The order of the low levels of LiHe₃⁷⁺ (centred triangle, R = 1 bohr)

Two electrons move in the continuum around fixed nuclei: He(1), He(2) and He(3) form an equilateral triangle, at a distance R from Li at its centre, where R = 1. In atomic units Ĥ = h₁ + h₂ + 1/r₁₂, with h = −∇²/2 − 3/r_Li − 2/r_He(1) − 2/r_He(2) − 2/r_He(3). Energies omit the nuclear repulsion, 3·6/1 + 3·4/1.732 ≈ 24.928. The point group is D3h, with Li at (0, 0, 0), He(1) at (1.00, 0, 0), He(2) at (−0.50, 0.87, 0) and He(3) at (−0.50, −0.87, 0). Levels are numbered 1¹A₁′, 2¹A₁′, … in each sector. How much of their order can be proved?

Bounds are rounded outwards (lower ones down, upper ones up). Gaps come from the printed numbers.

The states of h below −2.93 are counted by the eigenvalues above 1 of its Birman–Schwinger kernel. Expanding that in 1540 Sturmians, with a bound on the rest, shows that eigenvalue number 15 is at most 0.968, so there are only 14: 4×a₁′ + 3×e′ + 2×a₂″ + e″. Gaussian orbitals |i⟩ approximate those, and 2×a₁′ + 2×e′ + e″ + a₂″ more allow for correlation. Bounds on their residuals prove h ≥ Σ eᵢ|i⟩⟨i| − 2.93(1 − P), where P projects on all 23. These are the main ones used below, with their radius about the centre of charge, their mean inverse distance from each kind of centre (which shows where they sit) and their e:

orbital | √⟨r²⟩ | ⟨1/r_Li⟩ | ⟨1/r_He(1)⟩ | e
1a₁′ | 0.569 | 2.99 | 1.02 | −10.535
1e′ | 1.06 | 1.13 | 1.20 | −7.012
2a₁′ | 1.21 | 1.49 | 1.10 | −6.001
1a₂″ | 1.10 | 1.16 | 0.80 | −5.485
2e′ | 1.4 | 0.89 | 0.86 | −4.390
3a₁′ | 1.6 | 0.78 | 0.72 | −3.858
1e″ | 1.6 | 0.75 | 0.69 | −3.726

Without repulsion a configuration has its bare energy, the sum of its e. A state with an electron outside P is only known to lie above −10.535 − 2.93 = −13.465, a ceiling on every bound from these orbitals. Bazley's projection restores part of the repulsion: by Cauchy–Schwarz, 1/r₁₂ is at least the operator that is (Q r₁₂ Q)⁻¹ on a set Q of configurations and 0 elsewhere, so that replacement lowers every level. Here Q holds all 529 products, and the true Ĥ in the same space gives upper bounds (14 s). Each gap is relative to the level's distance below the one-electron ion at −10.533.

level | leading configuration (uncertified) | its bare energy | lower | upper | gap
1¹A₁′ | (1a₁′)² 97% | −10.535 − 10.535 = −21.070 | −19.453 | −19.320 | 1.5%
1³E′ | 1a₁′ 1e′ over 99% | −10.535 − 7.012 = −17.547 | −16.646 | −16.622 | 0.39%
1¹E′ | 1a₁′ 1e′ 98% | −10.535 − 7.012 = −17.547 | −16.458 | −16.389 | 1.2%
1³A₁′ | 1a₁′ 2a₁′ over 99% | −10.535 − 6.001 = −16.536 | −15.677 | −15.651 | 0.51%
2¹A₁′ | 1a₁′ 2a₁′ 95% | −10.535 − 6.001 = −16.536 | −15.418 | −15.290 | 2.7%
1³A₂″ | 1a₁′ 1a₂″ 99% | −10.535 − 5.485 = −16.020 | −15.112 | −15.085 | 0.59%
1¹A₂″ | 1a₁′ 1a₂″ 97% | −10.535 − 5.485 = −16.020 | −14.966 | −14.903 | 1.4%
2³E′ | 1a₁′ 2e′ 99% | −10.535 − 4.390 = −14.925 | −14.155 | −14.116 | 1.1%
2¹E′ | 1a₁′ 2e′ 96% | −10.535 − 4.390 = −14.925 | −14.131 | −14.076 | 1.6%
2³A₁′ | 1a₁′ 3a₁′ 99% | −10.535 − 3.858 = −14.393 | −13.723 | −13.668 | 1.8%
3¹A₁′ | 1a₁′ 3a₁′ 96% | −10.535 − 3.858 = −14.393 | −13.718 | −13.652 | 2.1%
1³E″ | 1a₁′ 1e″ 99% | −10.535 − 3.726 = −14.261 | −13.586 | −13.548 | 1.3%
1¹E″ | 1a₁′ 1e″ 98% | −10.535 − 3.726 = −14.261 | −13.577 | −13.534 | 1.4%

The same calculation puts every other level at −13.465 or above, so exactly 4·1 + 3·2 + 3·3 + 3·6 = 37 states lie lower, counting each level's spin and spatial degeneracy. The proved order is 1¹A₁′ < 1³E′ < 1¹E′ < 1³A₁′ < 2¹A₁′ < 1³A₂″ < 1¹A₂″ < {2³E′, 2¹E′} < {2³A₁′, 3¹A₁′} < {1³E″, 1¹E″}, with overlapping enclosures in braces.

Separate Temple–Lehmann bounds with correlated Gaussians narrow 1¹A₁′ to [−19.330067, −19.3300337], 1³E′ to [−16.624554, −16.624219], 1¹E′ to [−16.397641, −16.397165] and 2¹A₁′ to [−15.30703, −15.30678].

Where one configuration makes up at least half of both a triplet and a singlet of the same symmetry, the best of these enclosures test Hund's rule. The means are those of the pure configuration in each spin:

configuration | levels | ⟨r₁₂⟩ | ⟨1/r₁₂⟩ | singlet − triplet | lower level
1a₁′ 1e′ | 1³E′, 1¹E′ | 1.22, 1.03 | 0.943, 1.22 | [0.226578, 0.227389] | triplet
1a₁′ 2a₁′ | 1³A₁′, 2¹A₁′ | 1.26, 1.20 | 0.898, 1.29 | [0.34397, 0.37022] | triplet
1a₁′ 1a₂″ | 1³A₂″, 1¹A₂″ | 1.22, 1.08 | 0.962, 1.20 | [0.119, 0.209] | triplet
1a₁′ 2e′ | 2³E′, 2¹E′ | 1.40, 1.38 | 0.828, 0.907 | [−0.015, 0.079] | undecided
1a₁′ 3a₁′ | 2³A₁′, 3¹A₁′ | 1.57, 1.56 | 0.734, 0.773 | [−0.050, 0.071] | undecided
1a₁′ 1e″ | 1³E″, 1¹E″ | 1.58, 1.58 | 0.729, 0.758 | [−0.029, 0.052] | undecided